Free fermions in disguise: an open chain of eight spins with multi-spin terms

Each site has a spin ½ with Pauli matrices X, Y, Z, and a string is a product of these. Enclose the lowest eigenvalue E₀ of
  (a) H = −2X₁ − Z₁X₂ − Z₁Z₂X₃ − 2Z₂Z₃X₄ − 2Z₃Z₄X₅ − Z₄Z₅X₆ − Z₅Z₆X₇ − 2Z₆Z₇X₈
  (b) H = −X₁ − Z₁X₂ − Z₁Z₂X₃ − Z₂Z₃X₄ − Z₃Z₄X₅ − Z₄Z₅X₆ − 2Z₅Z₆X₇ − 2Z₆Z₇X₈
  (c) H = −X₁ − Z₁X₂ − Z₁Z₂X₃ − 2Z₂Z₃X₄ − Z₃Z₄X₅ − 2Z₄Z₅X₆ − Z₅Z₆X₇ − Z₆Z₇X₈
  (d) H = −X₁ − Z₁X₂ − Z₁Z₂X₃ − Z₂Z₃X₄ − Z₃Z₄X₅ − Z₄Z₅X₆ − Z₅Z₆X₇ − Z₆Z₇X₈

Bounds, including intermediate ones, are rounded outwards (lower ones down, upper ones up). Percentages come from the rounded numbers as printed.

(a) A sum Σ aP of mutually anticommuting strings squares to Σ a², so it is at least −√(Σ a²). Splitting the terms into such groups,
  −2X₁ − Z₁X₂ ≥ −√(4 + 1) = −√5
  −Z₁Z₂X₃ − 2Z₂Z₃X₄ − 2Z₃Z₄X₅ ≥ −√(1 + 4 + 4) = −3
  −Z₄Z₅X₆ − Z₅Z₆X₇ − 2Z₆Z₇X₈ ≥ −√(1 + 1 + 4) = −√6
and E₀ ≥ −3 − √5 − √6 ≥ −7.6856.

Among earlier terms, the j-th anticommutes with just those from number k on, where k = 1, 1, 2, 3, 4, 5, 6 for j = 2 to 8. As k never falls, the anticommutation graph is a unit interval graph, with no claw and no chordless cycle beyond triangles. By the theorem of Fendley and of Elman, Chapman and Flammia, the levels are then all the sums Σ ±ε, where the 1/ε² are the roots of Q(u), the sum over commuting subsets of terms of Π(−u·coefficient²). Let Qⱼ be Q for the first j terms. A subset either omits the j-th term or omits its neighbours. From Q₀ = 1,
  Q₁ = Q₀ − 4uQ₀ = 1 − 4u
  Q₂ = Q₁ − uQ₀ = 1 − 5u
  Q₃ = Q₂ − uQ₀ = 1 − 6u
  Q₄ = Q₃ − 4uQ₁ = 1 − 10u + 16u²
  Q₅ = Q₄ − 4uQ₂ = 1 − 14u + 36u²
  Q₆ = Q₅ − uQ₃ = 1 − 15u + 42u²
  Q₇ = Q₆ − uQ₄ = 1 − 16u + 52u² − 16u³
  Q₈ = Q₇ − 4uQ₅ = 1 − 20u + 108u² − 160u³
So x = ε² is a root of x³ − 20x² + 108x − 160:
  1.57 < ε < 1.58, where it goes from about −0.33 to 0.53
  2.29 < ε < 2.3, where it goes from about 0.57 to −0.33
  3.49 < ε < 3.5, where it goes from about −4.7 to 0.016

Hence E₀ ≥ −1.58 − 2.3 − 3.5 = −7.38 and E₀ ≤ −7.350, with a gap of at least 3.14 to the next distinct level. Numerically (uncertified) E₀ ≈ −7.3702, so the first bound was 4.3% too low.

(b) Grouping the terms,
  −X₁ − Z₁X₂ ≥ −√(1 + 1) = −√2
  −Z₁Z₂X₃ − Z₂Z₃X₄ − Z₃Z₄X₅ ≥ −√(1 + 1 + 1) = −√3
  −Z₄Z₅X₆ − 2Z₅Z₆X₇ − 2Z₆Z₇X₈ ≥ −√(1 + 4 + 4) = −3
and E₀ ≥ −3 − √2 − √3 ≥ −6.1463.

From Q₀ = 1,
  Q₁ = Q₀ − uQ₀ = 1 − u
  Q₂ = Q₁ − uQ₀ = 1 − 2u
  Q₃ = Q₂ − uQ₀ = 1 − 3u
  Q₄ = Q₃ − uQ₁ = 1 − 4u + u²
  Q₅ = Q₄ − uQ₂ = 1 − 5u + 3u²
  Q₆ = Q₅ − uQ₃ = 1 − 6u + 6u²
  Q₇ = Q₆ − 4uQ₄ = 1 − 10u + 22u² − 4u³
  Q₈ = Q₇ − 4uQ₅ = 1 − 14u + 42u² − 16u³
So x = ε² is a root of x³ − 14x² + 42x − 16:
  0.66 < ε < 0.67, where it goes from about −0.28 to 0.12
  1.9 < ε < 1.91, where it goes from about 0.22 to −0.55
  3.15 < ε < 3.16, where it goes from about −0.71 to 3.1

Hence E₀ ≥ −0.67 − 1.91 − 3.16 = −5.74 and E₀ ≤ −5.710, with a gap of at least 1.32 to the next distinct level. Numerically E₀ ≈ −5.7217, so the first bound was 7.4% too low.

(c) Grouping the terms,
  −X₁ − Z₁X₂ − Z₁Z₂X₃ ≥ −√(1 + 1 + 1) = −√3
  −2Z₂Z₃X₄ − Z₃Z₄X₅ − 2Z₄Z₅X₆ ≥ −√(4 + 1 + 4) = −3
  −Z₅Z₆X₇ − Z₆Z₇X₈ ≥ −√(1 + 1) = −√2
and E₀ ≥ −3 − √2 − √3 ≥ −6.1463.

From Q₀ = 1,
  Q₁ = Q₀ − uQ₀ = 1 − u
  Q₂ = Q₁ − uQ₀ = 1 − 2u
  Q₃ = Q₂ − uQ₀ = 1 − 3u
  Q₄ = Q₃ − 4uQ₁ = 1 − 7u + 4u²
  Q₅ = Q₄ − uQ₂ = 1 − 8u + 6u²
  Q₆ = Q₅ − 4uQ₃ = 1 − 12u + 18u²
  Q₇ = Q₆ − uQ₄ = 1 − 13u + 25u² − 4u³
  Q₈ = Q₇ − uQ₅ = 1 − 14u + 33u² − 10u³
So x = ε² is a root of x³ − 14x² + 33x − 10:
  0.59 < ε < 0.6, where it goes from about −0.17 to 0.11
  1.59 < ε < 1.6, where it goes from about 0.11 to −0.49
  3.33 < ε < 3.34, where it goes from about −2.0 to 4.2

Hence E₀ ≥ −0.6 − 1.6 − 3.34 = −5.54 and E₀ ≤ −5.510, with a gap of at least 1.18 to the next distinct level. Numerically E₀ ≈ −5.5211, so the first bound was 11% too low.

(d) Grouping the terms,
  −X₁ − Z₁X₂ ≥ −√(1 + 1) = −√2
  −Z₁Z₂X₃ − Z₂Z₃X₄ − Z₃Z₄X₅ ≥ −√(1 + 1 + 1) = −√3
  −Z₄Z₅X₆ − Z₅Z₆X₇ − Z₆Z₇X₈ ≥ −√(1 + 1 + 1) = −√3
and E₀ ≥ −√2 − 2√3 ≥ −4.8784.

From Q₀ = 1,
  Q₁ = Q₀ − uQ₀ = 1 − u
  Q₂ = Q₁ − uQ₀ = 1 − 2u
  Q₃ = Q₂ − uQ₀ = 1 − 3u
  Q₄ = Q₃ − uQ₁ = 1 − 4u + u²
  Q₅ = Q₄ − uQ₂ = 1 − 5u + 3u²
  Q₆ = Q₅ − uQ₃ = 1 − 6u + 6u²
  Q₇ = Q₆ − uQ₄ = 1 − 7u + 10u² − u³
  Q₈ = Q₇ − uQ₅ = 1 − 8u + 15u² − 4u³
So x = ε² is a root of x³ − 8x² + 15x − 4:
  0.56 < ε < 0.57, where it goes from about −0.052 to 0.063
  1.53 < ε < 1.54, where it goes from about 0.10 to −0.083
  2.3 < ε < 2.31, where it goes from about −0.49 to 0.19

Hence E₀ ≥ −0.57 − 1.54 − 2.31 = −4.42 and E₀ ≤ −4.390, with a gap of at least 1.12 to the next distinct level. Numerically E₀ ≈ −4.4073, so the first bound was 11% too low.